Testing a local energy with a kink for a cubic-plus-quartic potential on the line

(a) A particle on the line has H = −d²/dx² + V with V = x⁴/2 − |x|³/2 (ħ²/2m = 1). E₀ is its lowest energy. It is claimed that ξ = exp(|x|/2 − 15x²/32) has Hξ/ξ ≥ C = 11/16 for x ≠ 0, and hence that E₀ ≥ C. Check the argument and its conclusion.
(b) As in (a), with V = x⁴ − |x|³/2, ξ = exp(|x|/2 − 2x²/3) and C = 13/12.
(c) As in (a), with V = 4x⁴ − |x|³/2, ξ = exp(|x|/2 − 11x²/10) and C = 933/500.

Bounds are rounded outwards (lower ones down, upper ones up). Gaps and percentages come from the rounded numbers as printed.

(a) The ground state has no node, so work among even states. By symmetry all formulas are written for x > 0.

With W = −ξ′/ξ = 15x/16 − 1/2 and U = V + W′ − W²,
  W′ = 15/16 and W² = 225x²/256 − 15x/16 + 1/4
  U = x⁴/2 − x³/2 − 225x²/256 + 15x/16 + 11/16
  U − 11/16 = x⁴/2 − x³/2 − 225x²/256 + 15x/16 = x(x − 5/4)²(x/2 + 739/1792) + (605/1792)x(x − 41/44)² ≥ 0
so the premise is right. But W jumps from 1/2 to −1/2 at the origin, which adds −δ(x) to U. The argument proves only H + δ(x) ≥ 11/16.

The state ψ = e^(−a²x²/2) has ⟨xⁿ⁺²⟩/⟨xⁿ⟩ = (n + 1)/(2a²) and ⟨x⟩ = 1/(√π·a), and kinetic energy a²/2. So ⟨H⟩ = a²/2 + 3/(8a⁴) − 1/(2√π·a³), which has a minimum near a = 0.943, and a = 1 gives E₀ ≤ 1/2 + 3/8 − 1/(2√π) = 7/8 − 1/(2√π) < 0.593. That is less than C, so the conclusion is false.

A valid lower bound. For real W(x), integrating ‖ψ′ + Wψ‖² by parts gives H = A†A + U, with A = d/dx + W and U = V + W′ − W² (W(0) = 0 leaves no boundary term). As A†A ≥ 0, E₀ ≥ inf U, and a number lies under U if the difference can be written with no negative term. With W = bx² + ax, U = (1/2 − b²)x⁴ − (2ab + 1/2)x³ − a²x² + 2bx + a, and inf U is largest near a = 0.433 and b = 0.239. For W = 7x²/24 + 5x/12,
  W′ = 7x/12 + 5/12 and W² = 49x⁴/576 + 35x³/144 + 25x²/144
  U = 239x⁴/576 − 107x³/144 − 25x²/144 + 7x/12 + 5/12
  U − 5/12 = 239x⁴/576 − 107x³/144 − 25x²/144 + 7x/12 = x(x − 4/3)²(239x/576 + 65/216) + (47/768)x(x − 8/9)² + x³/768 ≥ 0
so E₀ ≥ 5/12 > 0.416.

So 0.416 ≤ E₀ ≤ 0.593, a gap of 29% of the zero-point energy (0.606). Numerically (uncertified) E₀ ≈ 0.5537. On the same scale the lower bound misses it by 23%, and the upper by 6.5%. C = 0.6875 lies above the numerical E₀ by 22% of that scale.

(b) With W = −ξ′/ξ = 4x/3 − 1/2 and U = V + W′ − W²,
  W′ = 4/3 and W² = 16x²/9 − 4x/3 + 1/4
  U = x⁴ − x³/2 − 16x²/9 + 4x/3 + 13/12
  U − 13/12 = x⁴ − x³/2 − 16x²/9 + 4x/3 = x(x − 1)²(x + 23/18) + (2/9)x(x − 1/2)² ≥ 0
so the premise is right. But W jumps from 1/2 to −1/2 at the origin, which adds −δ(x) to U. The argument proves only H + δ(x) ≥ 13/12.

The state ψ = e^(−a²x²/2) has ⟨xⁿ⁺²⟩/⟨xⁿ⟩ = (n + 1)/(2a²) and ⟨x⟩ = 1/(√π·a), and kinetic energy a²/2. So ⟨H⟩ = a²/2 + 3/(4a⁴) − 1/(2√π·a³), which has a minimum near a = 1.13, and a = 6/5 gives E₀ ≤ 18/25 + 625/1728 − 125/(432√π) < 0.919. That is less than C, so the conclusion is false.

A valid lower bound. With W = bx² + ax, U = (1 − b²)x⁴ − (2ab + 1/2)x³ − a²x² + 2bx + a, and inf U is largest near a = 0.746 and b = 0.335. For W = x²/3 + 3x/4,
  W′ = 2x/3 + 3/4 and W² = x⁴/9 + x³/2 + 9x²/16
  U = 8x⁴/9 − x³ − 9x²/16 + 2x/3 + 3/4
  U − 23/32 = 8x⁴/9 − x³ − 9x²/16 + 2x/3 + 1/32 = (x − 1)²(8x²/9 + 7x/9 + 1/144) + (7/72)(x − 1/2)² ≥ 0
so E₀ ≥ 23/32 > 0.718.

So 0.718 ≤ E₀ ≤ 0.919, a gap of 23% of the zero-point energy (0.883). Numerically (uncertified) E₀ ≈ 0.8759. On the same scale the lower bound misses it by 18%, and the upper by 4.9%. C ≈ 1.0833 lies above the numerical E₀ by 23% of that scale.

(c) With W = −ξ′/ξ = 11x/5 − 1/2 and U = V + W′ − W²,
  W′ = 11/5 and W² = 121x²/25 − 11x/5 + 1/4
  U = 4x⁴ − x³/2 − 121x²/25 + 11x/5 + 39/20
  U − 933/500 = 4x⁴ − x³/2 − 121x²/25 + 11x/5 + 21/250 = (x − 7/10)²(4x² + 244x/49 + 6/35) + 59x³/490 ≥ 0
so the premise is right. But W jumps from 1/2 to −1/2 at the origin, which adds −δ(x) to U. The argument proves only H + δ(x) ≥ 933/500.

The state ψ = e^(−a²x²/2) has ⟨xⁿ⁺²⟩/⟨xⁿ⟩ = (n + 1)/(2a²) and ⟨x⟩ = 1/(√π·a), and kinetic energy a²/2. So ⟨H⟩ = a²/2 + 3/a⁴ − 1/(2√π·a³), which has a minimum near a = 1.49, and a = 3/2 gives E₀ ≤ 9/8 + 16/27 − 4/(27√π) < 1.635. That is less than C, so the conclusion is false.

A valid lower bound. With W = bx² + ax, U = (4 − b²)x⁴ − (2ab + 1/2)x³ − a²x² + 2bx + a, and inf U is largest near a = 1.41 and b = 0.693. For W = 3x²/5 + 7x/5,
  W′ = 6x/5 + 7/5 and W² = 9x⁴/25 + 42x³/25 + 49x²/25
  U = 91x⁴/25 − 109x³/50 − 49x²/25 + 6x/5 + 7/5
  U − 7/5 = 91x⁴/25 − 109x³/50 − 49x²/25 + 6x/5 = x(x − 2/3)²(91x/25 + 319/120) + (3/200)x(x − 10/9)² ≥ 0
so E₀ ≥ 7/5 = 1.4.

So 1.400 ≤ E₀ ≤ 1.635, a gap of 15% of the zero-point energy (1.60). Numerically (uncertified) E₀ ≈ 1.5974. On the same scale the lower bound misses it by 12%, and the upper by 2.4%. C = 1.866 lies above the numerical E₀ by 17% of that scale.